How much frustration a ferromagnet on an eight-coordinated trigonal net survives, J = (J₁, −1, −1)

Spins 1/2 sit on an infinite eight-coordinated trigonal net. Its 3D cell has three sites (A1 to A3), and A2(0,2,0) is A2 shifted by (0,2,0) cells. Each cell's twelve bonds form three symmetry classes:
class 1, J₁ > 0: A1–A2, A1–A2(0,2,0), A1–A3, A1–A3(2,0,0), A2–A3(2,0,1), A2–A3(0,−2,1) (making separate nets)
class 2, J₂ = −1: A1–A2(2,2,0), A1–A3(2,2,0), A2–A3(0,0,1) (making chains)
class 3, J₃ = −1: A1–A1(1,1,0), A2–A2(1,0,0), A3–A3(0,1,0) (making chains)
H = Σ J Sᵢ·Sⱼ counts each bond once, with ħ = 1. Bound J₁*, the largest J₁ at which the fully polarized state is a ground state.

Bounds are rounded outwards (lower ones down, upper ones up), and a tiny safety margin can shift even round values. Gaps come from the printed bounds.

Let p₁, p₂, p₃ average the singlet projector Π = 1/4 − S·S by class. A cell's energy exceeds the polarized state's by −6J₁p₁ + 3p₂ + 3p₃. Three spins obey aΠ₁₂ + bΠ₂₃ ≥ Π₁₃/(1/a + 1/b) for a, b > 0, like conductances in series. The path A1–A1(−1,−1,0)–A1(−2,−2,0)–A2 spans a class-1 bond. Sharing each ferromagnetic coupling among that path's symmetry copies gives 1/2 to its one class-2 bond and 1/4 to each of its two class-3 bonds. So J₁* ≥ 1/(2 + 2 × 4) = 1/10.

To test magnons of long wavelength, tilt the spins by small angles proportional to u = 0, −5, 0 on A1, A2, A3, growing by 10, −9 and 0 per cell along the axes. A bond's Π is then proportional to (Δu)², and by class Σ(Δu)² is 5² + 20² + 2 × 23² + 25² = 2108, 2² + 3² + 5² = 38 and 1² + 9² + 10² = 182. So J₁* ≤ (38 + 182)/2108 = 55/527 < 0.105.

A search for compact bound states of two, three or four magnons found none that beats one magnon.

Spread the coefficients of −6J₁p₁ + 3p₂ + 3p₃ over a cluster to make an operator W, perhaps with added terms whose weights cancel over equivalent places. If W ≥ 0, then summing its symmetry copies shows that no state lies below the polarized one, so J₁* ≥ J₁. Here are four of 50 clusters tried with tuned weights, each the best trade-off of bound and simplicity in its size range:
I, A1 with three of its eight neighbours and one further site: A1, A1(1,1,0), A1(2,2,0), A2(2,2,0), A3(2,2,0)
II, A1 with five of its eight neighbours and one further site: A1, A1(−1,−1,0), A1(−2,−2,0), A2, A3, A2(2,2,0), A3(2,2,0)
III, a class-3 bond with seven of its 14 neighbours: A1, A1(1,1,0), A1(−1,−1,0), A2(1,1,0), A3(1,1,0), A2(2,2,0), A3(2,2,0), A2(3,3,0), A3(3,3,0)
IV, a square with eight of its 24 neighbours: A1, A2, A3(0,0,1), A2(0,2,0), A2(−2,0,0), A1(−2,0,0), A1(−2,−2,0), A3, A2(−1,0,0), A1(−1,−1,0), A2(1,2,0), A2(2,2,0)
The table has the best J₁ at which a search by Newton's method certified each, to 0.001, with the number of free weights in brackets.
cluster | sites | equal weights | tuned weights | added pair terms | added four-site terms | gap relative to 0.105 | seconds
I | 5 | 0.099 | 0.099 (1) | none free | none free | 5.7% | 0.1
II | 7 | 0.083 | 0.099 (2) | 0.099 (3) | none free | 5.7% | 0.2
III | 9 | 0.071 | 0.099 (3) | 0.099 (9) | 0.099 (34) | 5.7% | 0.6
IV | 12 | 0.030 | 0.100 (16) | 0.104 (42) | not run | 0.95% | 7

At J₁ = 0.099, number the sites of I from 1 to 5 and share out these weights evenly:
Π, class 1, total −0.594: −0.594 over 3–4, 3–5
Π, class 2, total 3: 3 over 1–4, 1–5
Π, class 3, total 3: 1.5 over 1–2; 1.5 over 2–3
Interval Cholesky factorization proves W ≥ 0.0039 outside the polarized multiplet, where it vanishes, so J₁* ≥ 0.099.

The best lower bound is the table's entry for IV with added pair terms, whose certificate isn't printed. So 0.104 ≤ J₁* ≤ 0.105. The two sides are only 0.001 apart.